Testing seven moments of two boson modes

The a are boson annihilation operators. Does any state have these means?
  (a) ⟨a₁a₂²⟩ = −0.3, ⟨a₁³a₂⟩ = −0.3, ⟨a₁†a₁⟩ = 0.8, ⟨a₂†a₂⟩ = 0, ⟨a₂†a₁²⟩ = −0.3, ⟨a₁†²a₁²⟩ = 0.1, ⟨a₁†a₂†a₁a₂⟩ = 0.1
  (b) ⟨a₁a₂²⟩ = −0.3, ⟨a₁³a₂⟩ = 1, ⟨a₁†a₁⟩ = 0.55, ⟨a₂†a₂⟩ = 0.85, ⟨a₂†a₁²⟩ = 0.9, ⟨a₁†²a₁²⟩ = 0.6, ⟨a₁†a₂†a₁a₂⟩ = 0.3
  (c) ⟨a₁a₂²⟩ = 0, ⟨a₁³a₂⟩ = 0, ⟨a₁†a₁⟩ = 0.84, ⟨a₂†a₂⟩ = 0.56, ⟨a₂†a₁²⟩ = −0.48, ⟨a₁†²a₁²⟩ = 0.64, ⟨a₁†a₂†a₁a₂⟩ = 0.04
  (d) ⟨a₁a₂²⟩ = 0, ⟨a₁³a₂⟩ = 0, ⟨a₁†a₁⟩ = 0.56, ⟨a₂†a₂⟩ = 1.04, ⟨a₂†a₁²⟩ = 0.08, ⟨a₁†²a₁²⟩ = 0.16, ⟨a₁†a₂†a₁a₂⟩ = 0.36

(a) For A = x₁·a₂† + x₂·a₁†² + x₃·a₁a₂ with real x, every state has ⟨A†A⟩ = xᵀMx ≥ 0. Here Mᵢⱼ is the real part of ⟨Oᵢ†Oⱼ⟩, for the operators O in A. The given means are real, so the adjoint of each operator has the same mean:
  M₁₁ = 1 + ⟨a₂†a₂⟩; M₁₂ = ⟨a₂†a₁²⟩; M₁₃ = ⟨a₁a₂²⟩
  M₂₂ = 2 + 4⟨a₁†a₁⟩ + ⟨a₁†²a₁²⟩; M₂₃ = ⟨a₁³a₂⟩
  M₃₃ = ⟨a₁†a₂†a₁a₂⟩
With the given numbers, M = [[1, −0.3, −0.3], [−0.3, 5.3, −0.3], [−0.3, −0.3, 0.1]]. No principal 2 × 2 minor is negative. Completing squares,
  10xᵀMx = (−3x₁ − 3x₂ + x₃)² + (x₁ − 12x₂)² − 100x₂².

The squared forms are independent, so a negative coefficient makes xᵀMx negative for some x, and no state has these means. For example, A = 3a₂† + 8a₁a₂ + a₁†² demands 11 + 4⟨a₁†a₁⟩ + 9⟨a₂†a₂⟩ + 48⟨a₁a₂²⟩ + 6⟨a₂†a₁²⟩ + 16⟨a₁³a₂⟩ + 64⟨a₁†a₂†a₁a₂⟩ + ⟨a₁†²a₁²⟩ ≥ 0, but 11 + 4·0.8 + 48·(−0.3) + 6·(−0.3) + 16·(−0.3) + 64·0.1 + 0.1 = −0.3.

(b) With the given numbers, M = [[1.85, 0.9, −0.3], [0.9, 4.8, 1], [−0.3, 1, 0.3]]. Completing squares,
  20xᵀMx = (2/3)(−3x₁ + 10x₂ + 3x₃)² + (1/31)(31x₁ + 38x₂)² − (1604/93)x₂².

No state has these means: A = a₂† + 3a₁a₂ − a₁†² demands 3 + 4⟨a₁†a₁⟩ + ⟨a₂†a₂⟩ + 6⟨a₁a₂²⟩ − 2⟨a₂†a₁²⟩ − 6⟨a₁³a₂⟩ + 9⟨a₁†a₂†a₁a₂⟩ + ⟨a₁†²a₁²⟩ ≥ 0, but 3 + 4·0.55 + 0.85 + 6·(−0.3) − 2·0.9 − 6 + 9·0.3 + 0.6 = −0.25.

(c) With the given numbers, M = [[1.56, −0.48, 0], [−0.48, 6, 0], [0, 0, 0.04]]. Completing squares,
  25xᵀMx = x₃² + (3/13)(13x₁ − 4x₂)² + (1902/13)x₂².

No square has a negative coefficient, which proves nothing by itself. But the means are those of (1 + 2a₁† + 3a₂† + a₁†a₂† − 2a₁†² − a₂†²)|0⟩, of squared norm 25.

(d) With the given numbers, M = [[2.04, 0.08, 0], [0.08, 4.4, 0], [0, 0, 0.36]]. Completing squares,
  25xᵀMx = 9x₃² + (1/51)(51x₁ + 2x₂)² + (5606/51)x₂².

The means pass, and are those of (2 − a₁† + a₂† + 3a₁†a₂† + a₁†² − 2a₂†²)|0⟩, of squared norm 25.